Ground-state bootstrap of a Fermi–Pasta–Ulam–Tsingou chain with fixed ends

On the whole of ℝ², with ħ = 1, H = 0.125p_x² + 0.5p_y² + V and
  V = 0.1[x⁴ + (y − x)⁴ + y⁴].
Bound the ground energy E₀ on both sides.

Bounds, including derived ones, are rounded outwards (lower ones down, upper ones up). Widths and growth factors come from the printed numbers, and keep two significant digits.

Expanded, V = 0.2x⁴ − 0.4x³y + 0.6x²y² − 0.4xy³ + 0.2y⁴. The ground state is invariant under (x, y) → (−x, −y). The partial derivatives of V are
  V_x = 0.8x³ − 1.2x²y + 1.2xy² − 0.4y³
  V_y = −0.4x³ + 1.2x²y − 1.2xy² + 0.8y³
Stationarity, ⟨[H, O]⟩ = 0, gives
  O = xp_x: ⟨p_x²⟩ = 3.2⟨x⁴⟩ − 4.8⟨x³y⟩ + 4.8⟨x²y²⟩ − 1.6⟨xy³⟩
  O = yp_y: ⟨p_y²⟩ = −0.4⟨x³y⟩ + 1.2⟨x²y²⟩ − 1.2⟨xy³⟩ + 0.8⟨y⁴⟩
  O = 4xp_y − yp_x: −1.6⟨x⁴⟩ + 4⟨x³y⟩ − 3.6⟨x²y²⟩ + 2⟨xy³⟩ + 0.4⟨y⁴⟩ = 0
So E₀ = ⟨ε⟩, with ε = 0.6x⁴ − 1.2x³y + 1.8x²y² − 1.2xy³ + 0.6y⁴.

Every state has ⟨O†O⟩ ≥ 0, and the ground state also has ⟨O†[H, O]⟩ ≥ 0, as O cannot lower its energy. For O = ∂_x + W, with a polynomial W, these are ⟨P⟩ ≥ 0 and ⟨N⟩ ≥ 0, where
  P = 4xV_x + W² − W_x, N = ½V_xx − 2WV_x + 0.125W_x² + 0.5W_y², and likewise in the other variables, with their own ⟨p²⟩ from above as the first term of P.

From below:
  O = ∂_x + 1.6x − 0.3y: P₁ = 3.2x⁴ − 4.8x³y + 4.8x²y² − 1.6xy³ + 2.56x² − 0.96xy + 0.09y² − 1.6
  O = ∂_y − 0.3x + 0.8y: P₂ = −0.4x³y + 1.2x²y² − 1.2xy³ + 0.8y⁴ + 0.09x² − 0.48xy + 0.64y² − 0.8
  ε − 0.125P₁ − 0.5P₂ = 0.2x⁴ − 0.4x³y + 0.6x²y² − 0.4xy³ + 0.2y⁴ − 0.365x² + 0.36xy − 0.33125y² + 0.6
This equals 0.43 + vᵀGv, where the positive pivots of G's Gaussian elimination show that it is a sum of squares:
  v = (y², xy, x², 1), G = [0.2, −0.2, 0.18, −0.165625; −0.2, 0.24, −0.2, 0.18; 0.18, −0.2, 0.2, −0.1825; −0.165625, 0.18, −0.1825, 0.17], pivots ≈ 0.20, 0.040, 0.028, 0.0031
Hence E₀ ≥ 0.43.

Give weight 1 to x and y and weight 2 to each momentum. Both conditions, for all O up to a total weight, and stationarity, for products of two such O, form a semidefinite program in the moments. Its least and greatest ⟨H⟩ bound E₀, and its duals are checked exactly. The width between the bounds is relative to the zero-point energy, E₀ − min V ≈ 0.579.

constraints | free moments | lower | upper | width | seconds
⟨V⟩ with position moments only | 8 | 0 | none | — | 0.02
weight 2, without ⟨O†[H, O]⟩ ≥ 0 | 7 | 0.455 | none | — | 0.02
weight 2 (8 operators) | 7 | 0.455 | 0.775 | 0.55 | 0.04
weight 3 (16 operators) | 15 | 0.5775 | 0.5883 | 0.019 | 0.06
weight 4 (30 operators) | 24 | 0.5786385 | 0.57877 | 2.3×10⁻⁴ | 0.2
weight 5 (50 operators) | 39 | 0.578643073 | 0.57864332 | 4.3×10⁻⁷ | 0.6
weight 6 (80 operators) | 55 | 0.578643081 | 0.578643083 | 3.5×10⁻⁹ | 2

Trial states give E₀ ≤ 0.622 (Hartree product) and E₀ ≤ 0.578643082 (44 oscillator states a variable). The bootstrap's upper bound passes the first at weight 3.

With constraints left out at weight 4, each bound's distance from the opposite end of the best interval, [0.578643081, 0.578643082], grows by the factor in brackets:

restriction | lower | upper
no product of two momenta | 0.578601 (×9.2) | 0.57880 (×1.2)
no O above weight 2 mixes variables | 0.5756 (×660) | 0.5846 (×47)
⟨O†O⟩ only without momenta | 0.509 (×15000) | 0.5841 (×43)
⟨O†O⟩ only to weight 3 | 0.57819 (×99) | 0.5819 (×26)
no O of weight 4 acts on x | 0.57846 (×40) | 0.5834 (×37)

The same constraints bound other means. The further columns are uncertified.

mean of | certified at weight 4 | a loose optimum at weight 2, without ⟨O†[H, O]⟩ ≥ 0 | Hartree product state
x² | [0.30604, 0.30631] | 0.34 | 0.24
y² | [0.51426, 0.51468] | 0.65 | 0.45
xy | [0.11827, 0.11847] | 0.12 | 0 within 10⁻⁴
x⁴ | [0.26310, 0.26349] | 0.23 | 0.16
p_x² | [0.90831, 0.90857] | 0.78 | 1.04

The covariance of x and y is in [0.11827, 0.11847], so they are correlated. O = x + 0.15y − 0.05x³ − 0.01x²y − 0.01xy² has zero mean, ⟨O[H, O]⟩ ≤ 0.1231 and ⟨O²⟩ ≥ 0.3199, so E₁ − E₀ ≤ 0.385 (diagonalization gives 0.384). The variance of y is at least 0.514, so the dipole sum rule makes its polarizability at least 4 × 0.514² ≥ 1.056.